Do 3pσ and 4fσ cross in FO¹⁶⁺?

An electron in ℝ³ has H = −½Δ − 9/r_A − 8/r_B in atomic units, with A and B fixed R apart. In ξ = (r_A+r_B)/R and η = (r_B−r_A)/R, the level 3pσ has axial angular momentum m = 0, one node in ξ and one node in η, and 4fσ has m = 0, no node in ξ and 3 nodes in η (the names are those of the united atom). Are their energies E(R) ever equal?

Bounds are rounded outwards (lower ones down, upper ones up). The column "apart by at least" and the percentage come from the printed bounds.

3pσ starts from charge 17's 3p as −289/18 − (4624/45)R². 2sσ and 3pσ never cross, so at large R they end at −81/8 (n = 2 on A) and −8 (n = 2 on B), 3pσ with parabolic numbers n₁ = 1, n₂ = 0. There it is about −8 − 9/R + 27/(8R²).
4fσ starts from charge 17's 4f as −289/32 − (289/140)R². 1sσ, 2pσ, 3dσ and 4fσ never cross, so at large R they end at −81/2 (n = 1 on A), −32 (n = 1 on B), −81/8 (n = 2 on A) and −8 (n = 2 on B), 4fσ with parabolic numbers n₁ = 0, n₂ = 1. There it is about −8 − 9/R − 27/(8R²).
These series put 3pσ lower at small R and 4fσ lower at large R.

With E = −2p²/R², 2r_Ar_B(H−E) is the sum of X = −∂(ξ²−1)∂ + p²(ξ²−1) − 17Rξ on ξ > 1 and Y = −∂(1−η²)∂ + p²(1−η²) − Rη on |η| < 1. 3pσ pairs X's second eigenvalue α with Y's second β, and 4fσ the lowest with the fourth. As α + β grows with p and vanishes at the level, a level is above a trial energy exactly when its α + β > 0 there. On Laguerre and Legendre series, X and Y are diagonal plus a sum of squares. Dropping the squares beyond a cut gives exact floors under α and β, and zeroing the coefficients beyond it gives ceilings.
At R = 1 and p = 2.6, 3pσ has α ≤ −6 and β ≤ 5, so α + β ≤ −1; 4fσ has α ≥ −14.7 and β ≥ 15.4, so α + β ≥ 0.7. So 3pσ < −2(2.6/1)² < 4fσ.
At R = 1.5 and p = 3.9, 3pσ has α ≥ −6.9 and β ≥ 7.9, so α + β ≥ 1; 4fσ has α ≤ −20.3 and β ≤ 20.0, so α + β ≤ −0.3. So 4fσ < −2(3.9/1.5)² < 3pσ.
Hence they cross between 1 and 1.5. At 1.5, cuts at N Laguerre and L Legendre terms give:
N | L | 4fσ | 3pσ | apart by at least | time
3 | 5 | [−17.3, −13.1] | [−13.1, −12.8] | overlap | 20 ms
3 | 7 | [−14.11, −13.85] | [−12.85, −12.83] | 1 | 20 ms

Bisecting [1, 1.5], with cuts that enclose each level to 1/30 of their difference before rounding:
R | 3pσ | 4fσ | lower | N, L (each the larger of the two levels')
1.2 | [−13.80, −13.79] | [−13.42, −13.41] | 3pσ | 3, 8
1.4 | [−13.14, −13.12] | [−13.82, −13.81] | 4fσ | 3, 8
1.3 | [−13.45, −13.43] | [−13.68, −13.67] | 4fσ | 3, 8
1.25 | [−13.611, −13.609] | [−13.561, −13.560] | 3pσ | 4, 8
1.28 | [−13.51, −13.50] | [−13.64, −13.63] | 4fσ | 3, 8
1.26 | [−13.575, −13.574] | [−13.586, −13.585] | 4fσ | 4, 10
1.255 | [−13.593, −13.592] | [−13.574, −13.573] | 3pσ | 4, 9
1.258 | [−13.5819, −13.5817] | [−13.5807, −13.5805] | 3pσ | 4, 10
A crossing lies in [1.258, 1.26], a range of 0.16%. The product RE falls as R grows, by the virial theorem, so the energy there is between 1.26×(−13.575)/1.258 ≥ −13.597 and 1.258×(−13.581)/1.26 ≤ −13.559, using long cuts for 3pσ's floor at 1.26 and its ceiling at 1.258.

There, uncertified, 3pσ has kinetic energy 9.16, ⟨ξ⟩ = 1.49 and ⟨η⟩ = −0.78 in its eigenfunctions of X and Y, and 4fσ has 16.72, 1.23 and −0.04, so the slopes differ by 7.56/1.26 ≈ 6.0. Both have m = 0, yet the non-crossing rule fails, because α is a further conserved quantity: about −6.46 for 3pσ and −17.6 for 4fσ.

Since RE falls, on a stretch [x, y] the difference 3pσ − 4fσ is at least (y × 3pσ's floor at y − x × 4fσ's ceiling at x)/y:
on [2.75, 3], (2.75×11.82 − 3×10.67)/3 ≥ 0.165;
on [2.47, 2.75], (2.47×12.32 − 2.75×10.89)/2.75 ≥ 0.175;
on [2.17, 2.47], (2.17×12.9 − 2.47×11.2)/2.47 ≥ 0.133;
on [1.89, 2.17], (1.89×13.4 − 2.17×11.6)/2.17 ≥ 0.0709;
on [1.67, 1.89], (1.67×13.7 − 1.89×12)/1.89 ≥ 0.105;
on [1.53, 1.67], (1.53×13.8 − 1.67×12.5)/1.67 ≥ 0.143;
on [1.5, 1.53], (1.5×13.8 − 1.53×12.8)/1.53 ≥ 0.729.
That excludes a crossing from 1.5 to 3.